The best order of 8 unequal ions on a ring

8 classical particles move on a circle of radius 1: 1 of kind A (charge q = 3), 3 of kind B (charge q = 4), 3 of kind C (charge q = 6) and 1 of kind D (charge q = 9). A pair at chord distance r adds qq′/r. Find the order in the ground state, and enclose its energy E₀.

Bounds, including the cost of other orders, are rounded outwards (lower ones down, upper ones up), and the closest rival's energy down and its slack up. Percentages come from the printed bounds.

Clusters first. Each pair is best off diametrically opposite, which gives AB 3 × 6, AC 3 × 9, AD 1 × 13.5, BB 3 × 8, BC 9 × 12, BD 3 × 18, CC 3 × 18, CD 3 × 27. So E₀ ≥ 379.5. The sum of a triple's three such pair energies has the minimum (certified as below) ABB 23.051 (×3), ABC 30.938 (×9), ABD 42.503 (×3), ACC 41.122 (×3), ACD 56.052 (×3), BBB 27.713 (×1), BBC 36.823 (×9), BBD 50.162 (×3), BCC 48.317 (×9), BCD 65.133 (×9), CCC 62.354 (×1), CCD 82.851 (×3). Each pair lies in 6 triples, and dividing the total by 6 gives E₀ ≥ 434.69. The 70 clusters of 4, divided by 15, give 478.23. The 56 clusters of 5, divided by 20, give 514.48.

In a fixed cyclic order a pair's angle θ stays between 0 and 2π, and with r = 2 sin(θ/2) its energy has a second derivative of at least (1/8)qq′. Under shifts δ with Σqδ = 0, the pairs' Taylor terms ½ × (1/8)qq′(δ − δ′)² add up to (21/8)Σqδ², as Σq = 42. So trial angles with net torques G (per radian) bound their whole order by E ≥ E_trial − Σ (2/21)G²/q. Take ACBCBCBD at 0, 40.7, 84.5, 128.3, 172.1, 215.9, 260.3, 312.1 degrees. For each later particle, a row gives the distance, the pair energy and the torque on that particle, each calculated from the angles.
A₁ | 0.696, 25.88037, 34.888 | 1.345, 8.9237, 4.912 | 1.8, 10.00068, 2.423 | 1.995, 6.01429, 0.208 | 1.903, 9.46048, −1.532 | 1.529, 7.84971, −3.311 | 0.812, 33.25621, −37.435
C₂ | 0.746, 32.17264, 40.016 | 1.384, 26.00618, 13.559 | 1.823, 13.16651, 2.972 | 1.998, 18.0158, 0.378 | 1.882, 12.75401, −2.296 | 1.397, 38.65895, −19.808
B₃ | 0.746, 32.17264, 40.016 | 1.384, 11.5583, 6.026 | 1.823, 13.16651, 2.972 | 1.999, 8.00538, 0.147 | 1.83, 19.673, −4.338
C₄ | 0.746, 32.17264, 40.016 | 1.384, 26.00618, 13.559 | 1.827, 13.13564, 2.924 | 1.999, 27.01485, −0.448
B₅ | 0.746, 32.17264, 40.016 | 1.392, 11.49569, 5.931 | 1.879, 19.1552, 3.486
C₆ | 0.756, 31.75941, 38.912 | 1.489, 36.27513, 16.274
B₇ | 0.874, 41.20862, 42.433
particle | G | slack
A₁ | −0.153 | 0.00074
C₂ | 0.067 | 7.1×10⁻⁵
B₃ | 0.105 | 0.00026
C₄ | −0.053 | 4.5×10⁻⁵
B₅ | −0.211 | 0.0011
C₆ | 0.207 | 0.00068
B₇ | −0.126 | 0.00038
D₈ | 0.164 | 0.00028
The rows' pair energies sum to 101.38544 + 140.77409 + 84.57583 + 98.32931 + 62.82353 + 68.03454 + 41.20862. The minimum for ACBCBCBD is therefore in [597.1278, 597.1314].

trial for ACBCBCBD | lower | upper | gap/E₀
equal spacing | 582 | 599 | 2.8%
equilibrium rounded to 5° | 590.0 | 597.7 | 1.3%
equilibrium rounded to 1° | 596.90 | 597.16 | 0.044%
equilibrium rounded to 0.1° | 597.1278 | 597.1314 | 0.00060%
Measured from the final upper bound, the cluster bounds leave 36%, 27%, 20% and 14%.

The closest rival, ACBCCBBD, taken at 0, 40.7, 84.6, 128.6, 178.7, 222.5, 260.7, 312.2, has the torques −0.048, 0.185, 0.007, −0.143, 0.013, −0.14, 0.258, −0.13, so it can't go below its energy less its slack, 597.2093 − 0.0032 = 597.2061. Certifying all 70 orders (up to rotation and reflection) at their equilibria, in interval arithmetic, took 0.1 s. The table has the lowest 14 and the highest two.
rank | order | spacings, each to the nearest degree | E, at least
1 | ACBCBCBD | 41, 44, 44, 44, 44, 44, 52, 48 | 597.13109
2 | ACBCCBBD | 41, 44, 44, 50, 44, 38, 51, 48 | 597.2091
3 | ACCBCBBD | 41, 50, 44, 44, 44, 38, 51, 48 | 597.2221
4 | ACBCBDBC | 40, 44, 44, 44, 52, 52, 44, 40 | 597.246
5 | ABCCBCBD | 35, 44, 50, 44, 44, 44, 52, 47 | 597.267
6 | ACCBBCBD | 41, 50, 44, 38, 44, 44, 52, 48 | 597.280
7 | ACBBCCBD | 41, 43, 38, 44, 50, 45, 52, 48 | 597.286
8 | ABCBCCBD | 35, 43, 44, 44, 50, 45, 52, 47 | 597.287
9 | ACBDBBCC | 40, 44, 52, 52, 38, 44, 50, 40 | 597.313
10 | ACBBDBCC | 40, 43, 38, 51, 52, 45, 50, 40 | 597.338
11 | ABCCCBBD | 35, 44, 50, 50, 44, 38, 51, 47 | 597.366
12 | ABDBCBCC | 35, 51, 52, 44, 44, 44, 50, 40 | 597.370
13 | ACCCBBBD | 41, 50, 50, 44, 38, 38, 51, 48 | 597.397
14 | ABDBCCBC | 35, 51, 52, 45, 50, 44, 44, 40 | 597.398
69 | ABBCCDCB | 33, 37, 43, 51, 59, 59, 44, 34 | 598.48
70 | ABBCDCCB | 33, 37, 44, 59, 59, 51, 43, 34 | 598.48
The first equilibrium's energy is at most 597.13110. So 597.13109 ≤ E₀ ≤ 597.13110, and the ground state is ACBCBCBD. Any inequivalent order costs at least 0.078 more, about 0.013% of E₀.